Moment hierarchy for a compass-type model on a bond-depleted kagome lattice, K = (−0.2, −1)

Spins 1/2 with Pauli matrices σ = (X, Y, Z) sit on an infinite kagome lattice with 1/3 of its bonds removed. Its 2D cell has nine sites (A1 to A6, B1 to B3), and A5(−1,1) is A5 shifted by (−1,1) cells. Each cell's twelve bonds form two symmetry classes:
class 1, K₁ = −0.2: x-bonds A1–B2, A3–B1, A6–B3; y-bonds A2–B1, A4–B2, A5–B3 (making three-site paths)
class 2, K₂ = −1: x-bonds A1–A5(−1,1), A2–A6(0,1), A3–A4(1,0); y-bonds A1–A2, A3–A5, A4–A6 (making hexagons)
H = Σ K σᵞᵢσᵞⱼ counts each bond once. Here γ is the bond's own axis. Bound the ground-state energy per site, e.

Bounds and proved ranges are rounded outwards (lower ends down, upper ends up). Gaps and percentages come from the printed numbers.

Let k₁, k₂ be the means of ⟨σᵞσᵞ⟩ over each class. Then e = −(2/15)k₁ − (2/3)k₂. A symmetry that permutes the bonds' axes permutes X, Y and Z with them, by a rotation that includes time reversal if the permutation is odd. Squares give a first bound. Products are symmetrized, so that anticommuting strings cancel, and a string outside H is bounded by ±1.
Call A1 site 0 and B2, A5(−1,1), A2 sites 1 to 3, with T₁ = X₀X₁ and T₂ = X₀X₂+Y₀Y₃. For V = −1.4 + T₂,
  0 ≤ V² = 1.96 − 2.8 T₂ + T₂².
On average T₂ = 2k₂ and T₂² = 2, so −5.6 k₂ ≥ −3.96.
Call B1 site 0 and A3, A2 sites 1 to 2, with T₁ = X₀X₁+Y₀Y₂. For V = −1.4 + T₁,
  0 ≤ V² = 1.96 − 2.8 T₁ + T₁².
On average T₁ = 2k₁ and T₁² = 2, so −5.6 k₁ ≥ −3.96.
Multiplying by 5/42 and 1/42 and adding gives e ≥ −0.5658.

Any state bounds e from above. These repeat a unit along the given cell vectors, perhaps with commuting or disjoint gates on top, so that interval arithmetic can evaluate them on the infinite lattice.
optimized unit | repeated by | e ≤
nine unentangled spins | (1,0) (0,1) | −0.4015
nine spins with 12 commuting gates exp(−iθSᶻSᶻ), one a bond, in local axes | (1,0) (0,1) | −0.4821
one 9-site cluster | (1,0) (0,1) | −0.4911
one 9-site cluster joined by three 3-site gates | (1,0) (0,1) | −0.4912

The matrix ⟨P†Q⟩ over any list of operators is positive semidefinite in every state. A ground state averaged over symmetries keeps its energy, so entries can be equated under translations and 6 point operations, and many vanish or coincide by spin symmetries and time reversal. Optimizing over the remaining entries, or moments, is a semidefinite program, whose dual certificate is verified in interval arithmetic. Lists are centred on A1 and B1, with 1 included, and reach is the sum of an operator's sites' distances from the centre, in bonds. For example, with A1, B2, A5(−1,1), A2 as sites 0 to 3, the matrix's real part includes
P \ Q | X₀ | X₁ | X₂ | iZ₀Y₃
X₀ | 1 | k₁ | k₂ | k₂
X₁ | k₁ | 1 | ⟨X₁X₂⟩ | 0
X₂ | k₂ | ⟨X₁X₂⟩ | 1 | 0
iZ₀Y₃ | k₂ | 0 | 0 | 1

rung | operators added (how many at each centre) | moments | e ≥ | relative gap to −0.4912 | uncertified k₁, k₂ | seconds
1 | X, Y, Z to reach 1 (12+9); H's own bond strings to reach 1 (3+2) | 3 | −0.5657 | 15% | 0.71, 0.71 | <0.1
2 | X, Y, Z to reach 8 (288+279); H's own bond strings to reach 16 (114+110) | 467 | −0.5657 | 15% | 0.71, 0.71 | 0.5
3 | other Pauli strings on bonds to reach 16 (912+880) | 472 | −0.5252 | 6.9% | 0.57, 0.67 | 0.6
4 | products of spins two steps apart to reach 15 (1575+1521) | 980 | −0.5243 | 6.7% | 0.56, 0.67 | 2
5 | three-spin products to reach 17 (2835+2565) | 1390 | −0.5025 | 2.3% | 0.57, 0.64 | 6
6 | three-spin products to reach 23 (4914+4779) | 1701 | −0.5025 | 2.3% | 0.57, 0.64 | 11
Three-spin products live on connected triples.

Starting from rung 5's −0.5025, each group of operators is either dropped or extended by one shell:
operators | e ≥ if dropped | next reach (how many) | moments | e ≥ if extended
X, Y, Z | −0.5027 | not run | – | –
H's own bond strings | −0.5047 | not run | – | –
other Pauli strings on bonds | −0.5027 | not run | – | –
products of spins two steps apart | −0.5044 | not run | – | –
three-spin products | −0.5243 | 18 (3456+3105) | 1478 | −0.5025
Dropping three-spin products costs most, 0.0218 or 193% of that rung's gap. Adding other Pauli strings on bonds gained 0.0405 at first, but only 0.0002 of that is lost by dropping them now.

Rung 5 raises the −0.5658 worked out above to −0.5025, with a separate certificate that isn't printed. So −0.5025 ≤ e ≤ −0.4912, which is 0.0897 to 0.1010 below the unentangled state's −0.4015. Diagonalizing 9 sites with periods (1,0) (0,1) gives an uncertified −0.5038, which the lower bound rules out for the infinite lattice. Minimizing and maximizing a mean under rung 5 and e ≤ −0.4912 bounds it too.
symmetry-averaged mean | rung 6, uncertified | best trial state | proved range
k₁ | 0.569 | 0.508 | 0.397 to 0.655
k₂ | 0.640 | 0.635 | 0.605 to 0.658

At other values of K₁, rung 5 and a state with commuting gates, its repeating unit and angles chosen afresh for each row, give these bounds, beside the rung's uncertified means:
K₁ | e ≥ | e ≤ | relative gap | k₁ | k₂
−0.8 | −0.7529 | −0.7216 | 4.3% | 0.65 | 0.61
−0.6 | −0.6665 | −0.6380 | 4.5% | 0.64 | 0.62
−0.4 | −0.5823 | −0.5574 | 4.5% | 0.62 | 0.63
0 | −0.4445 | −0.4166 | 6.7% | 0.00 | 0.67
0.2 | −0.5025 | −0.4821 | 4.2% | −0.57 | 0.64
0.6 | −0.6665 | −0.6380 | 4.5% | −0.64 | 0.62